# A lower bound from separate bonds, with squares for the couplings between them: 6 electrons in 5 orbitals of methylketene with its C2–H8 bond stretched to 1.75 Å

Methylketene (C₃H₄O, SMILES CC=C=O, with its heavy atoms numbered from the left), with its C2–H8 bond stretched from 1.08 to 1.75 Å. Bond lengths in Å: C2–C3 1.29. We keep 6 electrons in 5 atom-centred combinations of RHF/cc-pVDZ orbitals, and freeze the other 24. They are 1 = p(O), 2 = sp(C2→H8), 3 = s(H8), 4 = p(C2), 5 = p(C3). Only the Coulomb integrals (pp|qq) and the larger exchange integrals (pq|pq) are kept, and the mean field of the others is included in h.

H = Σ h_pq E_pq + ½ Σ (pq|rs) (E_pq E_rs − δ_qr E_ps), where E_pq = a†_p↑ a_q↑ + a†_p↓ a_q↓. It is defined by these rounded integrals, in units of 10 millihartree, with h_pq = h_qp and (pq|rs) = (qp|rs) = (rs|pq). Any others are zero.
h11 = −217, h22 = −222, h33 = −164, h44 = −207, h55 = −207, h14 = 5, h15 = −19, h23 = −17, h45 = −18
(11|11) = 82, (11|22) = 20, (11|33) = 15, (11|44) = 21, (11|55) = 38, (22|22) = 68, (22|33) = 36, (22|44) = 56, (22|55) = 33, (33|33) = 66, (33|44) = 28, (33|55) = 20, (44|44) = 61, (44|55) = 35, (55|55) = 65
(24|24) = 5

Proved bounds are rounded outwards, the gaps between them come from the printed numbers, and a number after “at most” is rounded up. Means, estimates and other approximate numbers below are rounded one at a time, so a list of them can miss its exact total in the last digit, and one that shows as zero may just be small. The bounds and gains that are used to compare choices come from unrounded coefficients, so a proof with rounded ones can differ from them. Choices that are combined are tuned again together, so their gains do not simply add.

The aim is to bound the lowest energy E of 6 electrons from below, while solving nothing larger than two orbitals. Write E12 for E_pq with p = 1 and q = 2, n1 = E11, T12 = E12 + E21, d1 = n1 (n1 − 1)/2 for double occupation, and |X|² = X†X.

An exchange integral K = (pq|pq) contributes −½ K n_p n_q − 2K S_p·S_q + K P_pq to H, where S_p is the spin in orbital p and P_pq = (E_pq² + E_qp²)/2 moves a pair. Between fragments, count its first term as part of the Coulomb repulsion.

## Choosing the fragments

Keep together pairs of orbitals that form bonds in the Hartree–Fock state, and give each fragment the number of electrons that it has there, rounded:
A: orbital 1, with two electrons
B: orbitals 2 and 3, joined by h23 = −17, with two electrons
C: orbitals 4 and 5, joined by h45 = −18, with two electrons
Solving each bond in the mean field of the rest gives occupations near m = (2, 1.1, 0.9, 1.1, 0.9). The potential that these put on each orbital from the other fragments is (92.8, 128.55, 78.8, 126.05, 130.3). Measure each fragment's excess of electrons Q, and each bond's dipole D, from them:
QA = n1 − 2, QB = n2 + n3 − 2, QC = n4 + n5 − 2
DB = (n2 − n3)/2 − 0.1, DC = (n4 − n5)/2 − 0.1

Then, with the mean field's double counting as the constant,
H = −326.925 + HA + HB + HC + W + 5 T14 − 19 T15 − 10 S2·S4 + 5 P24
HA = −124.2 n1 + 82 d1
HB = −93.45 n2 − 85.2 n3 + 68 d2 + 66 d3 + 36 n2 n3 − 17 T23
HC = −80.95 n4 − 76.7 n5 + 61 d4 + 65 d5 + 35 n4 n5 − 18 T45
W = 17.5 QA QB + 29.5 QA QC + 5 QA DB − 17 QA DC + 33.625 QB QC + 14.25 QB DC + 19.25 QC DB + 12.5 DB DC

## A trial state

Each bond's lowest singlet comes from a 3 × 3 matrix. With the electrons created in the order of their orbitals, up before down, the fragments' states are close to
φA = |2⟩, with ⟨HA⟩ ≈ −166.40
φB = 37|20⟩ + 50|↑↓⟩ − 50|↓↑⟩ + 28|02⟩, with ⟨HB⟩ ≈ −164.81 and ⟨DB²⟩ ≈ 0.29
φC = 39|20⟩ + 50|↑↓⟩ − 50|↓↑⟩ + 30|02⟩, with ⟨HC⟩ ≈ −147.51 and ⟨DC²⟩ ≈ 0.32
From the unrounded means, their product Φ has an energy of about −805.64. Mixing in a little of what the couplings do to it, in amounts that are tuned numerically with the whole of H, gives
ψ = (1 − 0.09 DB DC − 0.11 E41 + 0.37 E51) Φ
and summing exactly over its determinants shows that E ≤ −817.88.

## A first bound

Each T lies between −2 and 2, so the hops between fragments contribute at least −48. Each P_pq − 2 S_p·S_q is at least −1, as its two parts act on different occupations, so the exchange contributes at least −5. W has only cross terms, and since 2xy ≥ −x² − y², it becomes a sum of squares once enough of each Q² and D² is added. What is added is subtracted from that fragment's Hamiltonian. The amounts are tuned numerically. A Q² costs nothing so long as the fragment still prefers its own number of electrons, but a D² costs its mean value, so the tuning keeps those small.

Completing squares exactly, with the last Q eliminated, confirms that
W + 22 QA² + 31.9 QB² + 27.7 QC² + 11.7 DB² + 12.9 DC² ≥ 0.
Subtract from each fragment's Hamiltonian all the terms that were added for it to complete squares, and also μQ, with μ = −20, which changes nothing as the Q add up to zero. Its lowest levels with each number of electrons, rounded down, are then these.

| fragment | 0 | 1 | 2 | 3 | 4 |
| --- | --- | --- | --- | --- | --- |
| A | −128.00 | −166.20 | −166.40 | none | none |
| B | −167.72 | −161.53 | −168.66 | −161.03 | −167.02 |
| C | −150.93 | −147.90 | −152.14 | −132.76 | −120.23 |

Adding the lowest of each gives E ≥ −326.925 − 48 − 5 − 166.4 − 168.66 − 152.14 = −867.125.

The lower bound is at most 49.25 below the upper bound. Evaluating each nonnegative part in ψ shows where that slack lies.

| part | slack |
| --- | --- |
| the bound on the hops | 28.92 |
| the bound on the exchange | 5.00 |
| the quadratic form | 10.62 |
| fragment A, above its lowest level | 0.04 |
| fragment B, above its lowest level | 0.43 |
| fragment C, above its lowest level | 4.23 |
| rounding of the total and of the rows above | 0.01 |

## What to improve

The couplings lower the energy from Φ to ψ by only about 12.24, as they act at second order, while this bound pays for them at first order. The cure is to use squares whose large part gives zero on Φ.

For the hops, it may help to use each bond's bonding and antibonding orbitals, which are nearly full and nearly empty unless the bond is stretched. Name them after the bond, with a star for antibonding. Before normalizing, simple ones are
B = (1, 1) and B* = (1, −1) on orbitals 2 and 3, with ⟨nB*⟩ ≈ 0.09 in φB
C = (1, 1) and C* = (1, −1) on orbitals 4 and 5, with ⟨nC*⟩ ≈ 0.07 in φC
Between the normalized orbitals, the hops are
−(14/√2) T(1, C) + (24/√2) T(1, C*)

With the best coefficients, better squares would gain this much (computed, not proved).

| better squares for | gain |
| --- | --- |
| the hops as they stand | 25.93 |
| the hops in terms of bonding and antibonding orbitals | 25.37 |
| the exchange | 3.25 |
| the dipoles | 7.93 |

Combined with the exchange and the dipoles, the two ways of treating the hops would gain about 38.61 and 37.46 in all, when tuned together. Treat the hops as they stand, the exchange and the dipoles.

Besides rounding, two things can make a proof fall short: its tuning leaves safety margins, and it doesn't split a coupling between two fragments if either unrounded part would be under a fifth of it.

## Squares for the charge transfer

Let [Q > 0] and [Q < 0] project on too many and too few electrons in the fragment of orbital p. Removing an electron from p either starts from Q > 0 or ends at Q < 0, so, summing over spin,
|α a_p [Q > 0] + τ a_q|²/α + |α′ a_p† [Q < 0] − τ a_q†|²/α′ = τ T_pq + α n_p [Q > 0] + (τ²/α) n_q + α′ (2 − n_p) [Q < 0] + (τ²/α′)(2 − n_q).
The terms with α and α′ act only on ionized fragments, whose levels have room to come down. A hop's coefficient can be split into a part τ for each of its ends, to use the room in both fragments. With tuned values, and rounding up,
5 T14 + 3.82(2 − n1) [QA < 0] + 6.56(2 − n4) ≥ 0
−19 T15 + 27.5(2 − n1) [QA < 0] + 13.13(2 − n5) ≥ 0

## Squares for the exchange

The spin S_p of one orbital in a bond turns the bond's singlet into its triplet. So does the anti-Hermitian spin current S_pq − S_qp, where S_pq = ½ a_p† σ a_q with σ the Pauli matrices. A combination Y of the two annihilates the singlet if, apart from its sign, the current's coefficient is the covalent amplitude divided by the sum of the ionic ones. Rounding that gives
Y2 = S2 − 0.77(S23 − S32)
Y4 = S4 − 0.72(S45 − S54)

For a spin S_r in another fragment, summing over components, |α Y_p + ½ τ S_r|²/α = τ S_p·S_r + α |Y_p|² + (τ²/4α) S_r², and α can grow until an excited level of p's fragment comes down to its ground state. With tuned values, and rounding up,
−4 S2·S4 + 2.61|Y2|² + 1.54 S4² ≥ 0
−6 S2·S4 + 8|Y4|² + 1.13 S2² ≥ 0

Removing a pair from orbital p, with b_p = a_p↓ a_p↑, either starts from Q > 0 in its fragment or ends at Q < −1. With brackets for the projectors on these, and e_p = 1 − n_p + d_p for an empty orbital, the squares |α b_p [Q > 0] + τ b_q|²/α + |α′ b_p† [Q < −1] + τ b_q†|²/α′ give, after rounding up,
5 P24 + 11.5 d4 [QC > 0] + 2.18 d2 + 29 e4 [QC < −1] + 0.87 e2 ≥ 0

## Squares for the dispersion

Give half of each product of two dipoles to each of its bonds. The terms of W with a dipole are then Σ D V, where the fields are
VB = 5 QA + 19.25 QC + 6.25 DC
VC = −17 QA + 14.25 QB + 6.25 DB
D doesn't vanish on a bond's state φ, but the anti-Hermitian current E_pq − E_qp excites φ in nearly the same way. So R = D + y (E_pq − E_qp) nearly annihilates it, when y minimizes the length of Rφ:
RB = DB − 0.32(E23 − E32), with ⟨|RB|²⟩ ≈ 0.002 in φB
RC = DC − 0.34(E45 − E54), with ⟨|RC|²⟩ ≈ 0.001 in φC
The current drops out of the cross term of the square w |R + V/2w|² = w |R|² + D V + V²/4w, because it commutes with V. That replaces D V by −V²/4w, a polarization energy, and subtracts w |R|² from the bond's Hamiltonian. So w can grow until that brings one of the bond's other levels down to φ. Tuning all the coefficients together gives w = 27.6 for B and w = 30.7 for C. What is left of W is its terms with two Q, which we call W′.

## The improved bound

Completing squares exactly, with the last Q eliminated, confirms that
W′ − VB²/110.4 − VC²/122.8 + 10.5 QA² + 16.5 QB² + 24.9 QC² + 2.8 DB² + 0.9 DC² ≥ 0.
Subtract from each fragment's Hamiltonian all the terms that were added for it to complete squares, and also μQ, with μ = 0, which changes nothing as the Q add up to zero. Its lowest levels with each number of electrons, rounded down, are then these.

| fragment | 0 | 1 | 2 | 3 | 4 |
| --- | --- | --- | --- | --- | --- |
| A | −104.64 | −166.02 | −166.40 | none | none |
| B | −67.18 | −126.53 | −166.89 | −166.53 | −147.79 |
| C | −168.30 | −158.39 | −170.06 | −169.62 | −160.72 |

Adding the lowest of each gives E ≥ −326.925 − 166.4 − 166.89 − 170.06 = −830.275.

The lower bound is at most 12.40 below the upper bound. Evaluating each nonnegative part in ψ shows where that slack lies.

| part | slack |
| --- | --- |
| the squares for T14 | 2.67 |
| the squares for T15 | 2.42 |
| the squares for S2·S4 | 1.74 |
| the squares for P24 | 1.51 |
| the square with RB | 0.36 |
| the square with RC | 0.31 |
| the quadratic form | 1.28 |
| fragment A, above its lowest level | 0.07 |
| fragment B, above its lowest level | 0.11 |
| fragment C, above its lowest level | 1.92 |
| rounding of the total and of the rows above | 0.01 |

## Result

So, rounding outwards, −830.28 ≤ E ≤ −817.88 is proved for this Hamiltonian. The window is 12.40 wide (about 124 millihartree). Diagonalizing in floating point gives E ≈ −819.21, which isn't part of the proof.